Closed-form bounds for a benzenoid C₃₄H₂₀ hydrocarbon of eight rings in the Hubbard model

The molecule is C₃₄H₂₀, with the SMILES c1ccc2c(c1)ccc1c2ccc2c1ccc1c3ccc4ccccc4c3c3ccccc3c21. Its 34 carbons, numbered in that order, have one π orbital each, and the 41 bonds are 1–2–3–4–5–6, 7–8–…–34, 1–6, 4–10, 5–7, 9–14, 13–34, 17–34, 18–27, 21–26 and 28–33. The Hamiltonian is H = −t Σ hᵢⱼ + U Σ nᵢ↑nᵢ↓, where hᵢⱼ = Σσ (c†ᵢσ cⱼσ + h.c.) hops along a bond. Here t = 1 and U = 2.4, so energies are in units of t.

We bracket E₀, the lowest energy of this finite lattice model with 34 π electrons, from the bond graph and its spectrum. Working figures are rounded, while bounds come from interval arithmetic.

Bounds are rounded outwards (lower ones down, upper ones up), and working figures to the nearest. Gaps and percentages come from the printed bounds.

The graph is bipartite, with the 17 atoms 1, 3, 5, 8, 10, 12, 14, 16, 18, 20, 22, 24, 26, 28, 30, 32 and 34 on one sublattice and 17 on the other, so by Lieb's theorem the ground state has spin 0. Its adjacency matrix A has no zero eigenvalues, and the eigenvalues are ±x, where y = x² solves y¹⁷ − 41y¹⁶ + 758y¹⁵ − … − 3364 = 0. So x = 2.6197, 2.4548, 2.2288, 2.0557, 1.8515, 1.6360, 1.5351, 1.4142, 1.3603, 1.2934, 1.1147, 1 (twice), 0.7980, 0.7222, 0.5419 and 0.4887. Dropping the repulsion gives E₀ ≥ −2Σx ≥ −48.231.

Langer and Mattis's bound splits H − 20.4 by spin, into two copies of Tσ + 0.6Σsᵢ(nᵢσ − ½), where Tσ is one spin's hopping and sᵢ = 2nᵢ,−σ − 1 = ±1 is conserved. With s the diagonal matrix of those signs, each is at least −½tr√(A² + 0.36 − 0.6(As + sA)). Changing sign on one sublattice reverses only the last term, so by concavity it can be dropped:
E₀ ≥ 20.4 − tr√(A² + 0.36) ≈ 20.4 − 2(2.6875 + 2.5271 + 2.3081 + 2.1415 + 1.9463 + 1.7426 + 1.6482 + 1.5362 + 1.4867 + 1.4258 + 1.2659 + 2×1.1662 + 0.9984 + 0.9389 + 0.8085 + 0.7738) = −32.7358, and the certified bound is E₀ ≥ −32.736.

Counting closed walks avoids the eigenvalues. From tr A² = 82, Jensen's inequality gives E₀ ≥ 20.4 − 34√(41/17 + 0.36) ≥ −36.206. The graph has 41 bonds, 62 two-bond paths, 97 three-bond paths, 14 three-armed stars and eight 6-cycles, so tr A⁴ = 2×41 + 4×62 = 330 and tr A⁶ = 2×41 + 12×62 + 6×97 + 12×14 + 12×8 = 1672. The Gauss rule with these moments of y = x² has nodes at the roots of 1124y² − 7447y + 7051, 1.144544 and 5.480901, with weights 24.064124 and 9.935876. It can only overestimate √(y + 0.36), whose fourth derivative is negative, so E₀ ≥ −33.131, which recovers 89% of the 3.470 that Jensen lost.

For upper bounds, let the two spins fill the negative levels of −A with opposite staggered potentials ±Δ. At Δ = 0.3, with ω = √(x² + Δ²), each eigenvalue ±x contributes −x²/ω to the hopping energy and Δ/ω to the total staggered moment.

x | eigenvalues | ω | x²/ω | Δ/ω
2.6197 | 2 | 2.6368 | 2.6027 | 0.1138
2.4548 | 2 | 2.4731 | 2.4366 | 0.1213
2.2288 | 2 | 2.2489 | 2.2089 | 0.1334
2.0557 | 2 | 2.0775 | 2.0341 | 0.1444
1.8515 | 2 | 1.8756 | 1.8277 | 0.1599
1.6360 | 2 | 1.6633 | 1.6091 | 0.1804
1.5351 | 2 | 1.5641 | 1.5066 | 0.1918
1.4142 | 2 | 1.4457 | 1.3834 | 0.2075
1.3603 | 2 | 1.3930 | 1.3284 | 0.2154
1.2934 | 2 | 1.3277 | 1.2600 | 0.2260
1.1147 | 2 | 1.1544 | 1.0764 | 0.2599
1.0000 | 4 | 1.0440 | 0.9579 | 0.2874
0.7980 | 2 | 0.8525 | 0.7470 | 0.3519
0.7222 | 2 | 0.7820 | 0.6670 | 0.3836
0.5419 | 2 | 0.6194 | 0.4741 | 0.4843
0.4887 | 2 | 0.5734 | 0.4165 | 0.5232

The hopping energy is −46.9886, and the moment per atom is m = 0.25127. Each atom's double occupancy is (1 − mᵢ²)/4, and uneven moments only lower the total, so this spin-density wave's repulsion is at most 20.4(1 − m²) ≈ 19.1120, and E₀ ≤ −27.876. A self-consistent unrestricted determinant reaches −27.897, with |n↑ − n↓| = 0.35 (7), 0.34 (12, 20), 0.33 (8, 11), 0.32 (6, 15, 16, 19, 22), 0.31 (3, 25), 0.30 (29, 32), 0.29 (2, 24), 0.28 (1, 23, 30, 31), 0.26 (27, 34), 0.24 (9, 10, 14, 18), 0.23 (13, 17), 0.22 (4, 28, 33) and 0.21 (5, 21, 26) on the atoms in brackets.

The free determinant Φ can also be mixed with Σ(nᵢ↑ − ½)(nᵢ↓ − ½)Φ. Φ's bond orders pᵢⱼ = (sign A)ᵢⱼ run from 0.449 on 17–18 to 0.756 on 7–8. Before rounding, they have Σp⁴ = 5.712 over all pairs and Σp³ = 8.897 over bonds. By Wick's theorem the new state has norm² v = (34 + 2×5.712)/16 = 2.839, and lies (48.230 + 2×8.897)/(4v) = 5.814 above Φ. This two-state mixture has about −27.830 + 2.907 − √(2.907² + 5.76v), and gives E₀ ≤ −29.903.

With the two-state mixture, −32.736 ≤ E₀ ≤ −29.903, a gap of 9.5% of that state's binding energy from separate atoms. Redoing the closed-form constructions at other U, with Δ retuned (to 0, the free determinant, for U ≤ 2), gives:

U | E₀ ≥ | ≤ spin-density wave | ≤ two-state mixture | gap to the best of these
0.5 | −44.216 | −43.980 | −44.099 | 0.27%
1 | −40.657 | −39.730 | −40.183 | 1.2%
2 | −34.731 | −31.230 | −32.773 | 6.0%
4 | −26.364 | −18.787 | −18.662 | 40%
8 | −17.156 | −10.005 | 8.888 | 71%
16 | −9.690 | −5.092 | 63.563 | 90%